Completing the square for Li₂H₄⁹⁺ as a square bipyramid

Nuclei 1–4 (charge 1) are at height z = 0, 0.42 from the z axis, at azimuths 0°, 90°, 180° and 270°; nucleus 5 (charge 3) is at (0,0,0.72); nucleus 6 (charge 3) is at (0,0,−0.72). They are held fixed. An electron in ℝ³, at distances r₁, …, r₆ from them, has H = −½Δ − 1/r₁ − 1/r₂ − 1/r₃ − 1/r₄ − 3/r₅ − 3/r₆ in atomic units. We bound its ground energy E from below by an inequality that holds point by point.

Bounds are rounded outwards (lower ones down, upper ones up). Gaps, and the percentages of them closed, come from the printed numbers.

For any real vector field F, ‖∇ψ + Fψ‖² ≥ 0 shows that E is at least the infimum of W = V + ½div F − ½|F|², V being H's potential. With unit vectors uᵢ pointing away from the nuclei, div uᵢ = 2/rᵢ. So F = u₁ + u₂ + u₃ + u₄ + 3u₅ + 3u₆ cancels V exactly, but reaches |F| = 10 far away and proves only E ≥ −50.

The point group D₄h makes the sites within {1–4} and {5,6} equivalent. The distances are
site | to 1 | to 2 | to 3 | to 4 | to 5 | to 6
1 | 0 | 0.594 | 0.84 | 0.594 | 0.834 | 0.834
5 | 0.834 | 0.834 | 0.834 | 0.834 | 0 | 1.44

Keep those cusps but let F = Σ fᵢuᵢ weaken with tᵢ = rᵢ/(rᵢ + 0.6). Then V + ½div F = Σ [(fᵢ − Zᵢ)/rᵢ + ½uᵢ·∇fᵢ], Zᵢ being the charges. Tuning the coefficients, and then searching among round ones nearby, gives
f₁ = 1 − 2.1t₁ − 3.7t₁² − 0.5t₁(t₂+t₄) − 0.2t₁t₃ + 2.5t₁(t₅+t₆),
f₅ = 3 − 3.1t₅ − 4.6t₅² + 3t₅(t₁+t₂+t₃+t₄) − 2.9t₅t₆,
and the others by symmetry. Far away every t is 1, so Σ fᵢ = 4×(−1) + 2×4.4 = 4.8 and W = −11.52. At some nearer points, in floating point, with W from the two rounded columns before it:
point | all tᵢ | all fᵢ | V + ½div F | ½F² | W
centroid | 0.41 0.41 0.41 0.41 0.55 0.55 | 0.43 0.43 0.43 0.43 1.77 1.77 | −13.221 | 0.000 | −13.221
midway 1–2 | 0.33 0.33 0.53 0.53 0.56 0.56 | 0.66 0.66 0.10 0.10 1.76 1.76 | −11.699 | 1.154 | −12.853
midway 1–5 | 0.41 0.50 0.55 0.50 0.41 0.65 | 0.35 0.07 −0.13 0.07 2.59 2.08 | −11.787 | 1.078 | −12.865
0.6 beyond 1, seen from the centroid | 0.50 0.65 0.71 0.65 0.68 0.68 | 0.32 −0.20 −0.47 −0.20 2.55 2.55 | −5.625 | 6.668 | −12.293
0.6 beyond 5, seen from the centroid | 0.70 0.70 0.70 0.70 0.50 0.77 | −0.63 −0.63 −0.63 −0.63 3.37 3.21 | −3.941 | 8.691 | −12.632
At a nucleus W stays finite, but can depend on the direction of approach: −11.21 ± 0.69 at 1 and −10.79 ± 0.97 at 5. The lowest value that a search finds is −13.221, at the distances 0.42, 0.42, 0.42, 0.42, 0.73, 0.71 from the nuclei. Points prove nothing between them, so interval arithmetic covers space, up to symmetry, with about 60000 boxes, and proves W ≥ −13.23 in all of them and beyond. Hence E ≥ −13.23.

W is concave in the coefficients, so tuning them is a convex problem. The proved floors below come from unrounded coefficients, tuned with a penalty on their size and a margin far away to spare boxes; the last column is the optimum without those, on sample points and uncertified. If ten million boxes give no proof, the penalty is raised, and the table counts only the last try. Gaps are measured from the top of −12.8927 ≤ E ≤ −12.8854, which 20 Sturmian shells give in 1.8 s.
terms in fᵢ | coefficients | E ≥ | gap/(−E) | boxes | time | optimum
tᵢ | 2 | −18.7 | 45% | 2000 | 0.1 s | −18.6
up to tᵢ² | 4 | −16.5 | 28% | 4000 | 0.2 s | −16.3
up to tᵢ⁴ | 8 | −14.5 | 13% | 400000 | 0.9 s | −14.4
up to tᵢ², tᵢtⱼ | 9 | −13.14 | 2.0% | 1000000 | 5.8 s | −13.12
up to tᵢ³, tᵢtⱼ | 11 | −12.98 | 0.73% | 5000000 | 20 s | −12.977
up to tᵢ⁴, tᵢtⱼ, tᵢ²tⱼ, tᵢtⱼ² | 23 | −12.934 | 0.38% | 5000000 | 22 s | −12.914

From the optimum −16.3, two more powers of tᵢ close 56% of the gap, and the products tᵢtⱼ instead close 93%. Leaving out one product and its symmetric partners lowers the optimum −13.12 to −13.42 for t₁t₅ (0.834 apart) and −13.18 for t₅t₆ (1.44 apart), but widens the fourth row's optimal gap by under a fifth for t₁t₂ (0.594 apart) or t₁t₃ (0.84 apart).